Quantum Max Cut on a tree with 14 vertices

On 14 qubits, hᵢⱼ = (1 − SWAPᵢⱼ)/2 projects on a singlet. Bound the top eigenvalue λ of Σ hᵢⱼ over the 13 edges 1–2, 2–3, 2–11, 3–4, 4–5, 4–14, 5–6, 7–8, 8–9, 9–10, 9–11, 11–12, 13–14.

Bounds are rounded outwards (lower ones down, upper ones up). Percentages come from the printed bounds, and the share of λ that the matching achieves is rounded down.

Any state's score bounds λ from below. A maximum cut, {1,3,5,8,10,11,14} | {2,4,6,7,9,12,13}, takes every edge, and scores 13/2 as a product state. Singlets on the matching 1–2, 3–4, 5–6, 7–8, 9–10, 11–12, 13–14 leave 1/4 on the other edges, and score 7 + 6/4 = 8.5.

From above, a star of d edges has Σh ≤ (d+1)/2, so the positive parts of 2⟨h⟩ − 1 form a fractional matching. Its dual, yᵢ + yⱼ ≥ 1 with y = 1 on {1,3,5,7,9,11,14} (0 elsewhere), gives λ ≤ (13 + 7)/2 = 10.

Squares of Hermitian operators are nonnegative, and expand by h² = h and {hᵢⱼ, hᵢₖ} = (hᵢⱼ + hᵢₖ − hⱼₖ)/2. Images are under (5 14)(6 13).
  (4 − 3h₁,₂ − 2h₂,₃ − h₂,₁₁)² = 16 − 10.5h₁,₂ − 8h₂,₃ − 4.5h₂,₁₁ − 3h₁,₃ − 1.5h₁,₁₁ − h₃,₁₁, weight 29
  (4 − 2h₂,₃ − 3h₃,₄)² = 16 − 9h₂,₃ − 12h₃,₄ − 3h₂,₄, weight 9
  (3 − 2h₃,₄ − (h₄,₅ + h₄,₁₄))² = 9 − 6h₃,₄ − 3.5(h₄,₅ + h₄,₁₄) − (h₃,₅ + h₃,₁₄) − 0.5h₅,₁₄, weight 34
  (7 − 3h₄,₅ − 6h₅,₆)² = 49 − 24h₄,₅ − 39h₅,₆ − 9h₄,₆, weight 8, 2 images
  (5 − 4h₇,₈ − 2h₈,₉)² = 25 − 20h₇,₈ − 12h₈,₉ − 4h₇,₉, weight 15
  (4 − (h₈,₉ + h₉,₁₁) − 3h₉,₁₀)² = 16 − 5(h₈,₉ + h₉,₁₁) − 12h₉,₁₀ − 1.5(h₈,₁₀ + h₁₀,₁₁) − 0.5h₈,₁₁, weight 26
  (3 − (h₂,₁₁ + h₉,₁₁) − 2h₁₁,₁₂)² = 9 − 3.5(h₂,₁₁ + h₉,₁₁) − 6h₁₁,₁₂ − 0.5h₂,₉ − (h₂,₁₂ + h₉,₁₂), weight 52
The weighted sum is ≥ 0, with constant 29×16 + 9×16 + 34×9 + 2×8×49 + 15×25 + 26×16 + 52×9 = 2957. Dropping non-edges, each coefficient of −h should reach 312:
  1–2: 29×10.5 = 304.5, short by 7.5
  2–3: 29×8 + 9×9 = 313
  2–11: 29×4.5 + 52×3.5 = 312.5
  3–4: 9×12 + 34×6 = 312
  4–5, 4–14: 34×3.5 + 8×24 = 311, short by 1 each
  5–6, 13–14: 8×39 = 312
  7–8: 15×20 = 300, short by 12
  8–9: 15×12 + 26×5 = 310, short by 2
  9–10: 26×12 = 312
  9–11: 26×5 + 52×3.5 = 312
  11–12: 52×6 = 312
Since h ≤ 1, λ ≤ (2957 + 23.5)/312 < 9.5529.

Diagonalization certifies 9.1875 ≤ λ ≤ 9.1876. Measured from the lower end, the stars are 8.8% off and these squares 4.0%. At level k of a hierarchy, a semidefinite program finds the best sum of squares of degree-k polynomials in Paulis or swaps:
  Pauli level 1 (69 moments): λ ≤ 13.0001, 41% off
  swap level 1 (1932 moments, 2 s): λ ≤ 9.2171, 0.32% off
  Pauli level 2 (1932 moments, 4 s): λ ≤ 9.1920, 0.049% off

Uncertified ⟨h⟩ at swap level 1 (in brackets, the top eigenstate), for one edge of each symmetry class: 0.84 (0.86) on 1–2, 0.56 (0.53) on 2–3, 0.49 (0.47) on 2–11, 0.81 (0.81) on 3–4, 0.51 (0.50) on 4–5, 0.92 (0.93) on 5–6, 0.93 (0.94) on 7–8, 0.49 (0.49) on 8–9, 0.88 (0.88) on 9–10, 0.48 (0.47) on 9–11, 0.88 (0.89) on 11–12. The relaxation puts 12.004 on the 36 pairs within {1,2,3,7…12}, where a total spin ≥ 1/2 allows (9 − 1)(9 + 3)/8 = 12. That constraint alone gives 9.2169, closing 1% of the gap.

By the printed squares alone, the matching achieves 8.5/9.5529 ≥ 88.9% of λ.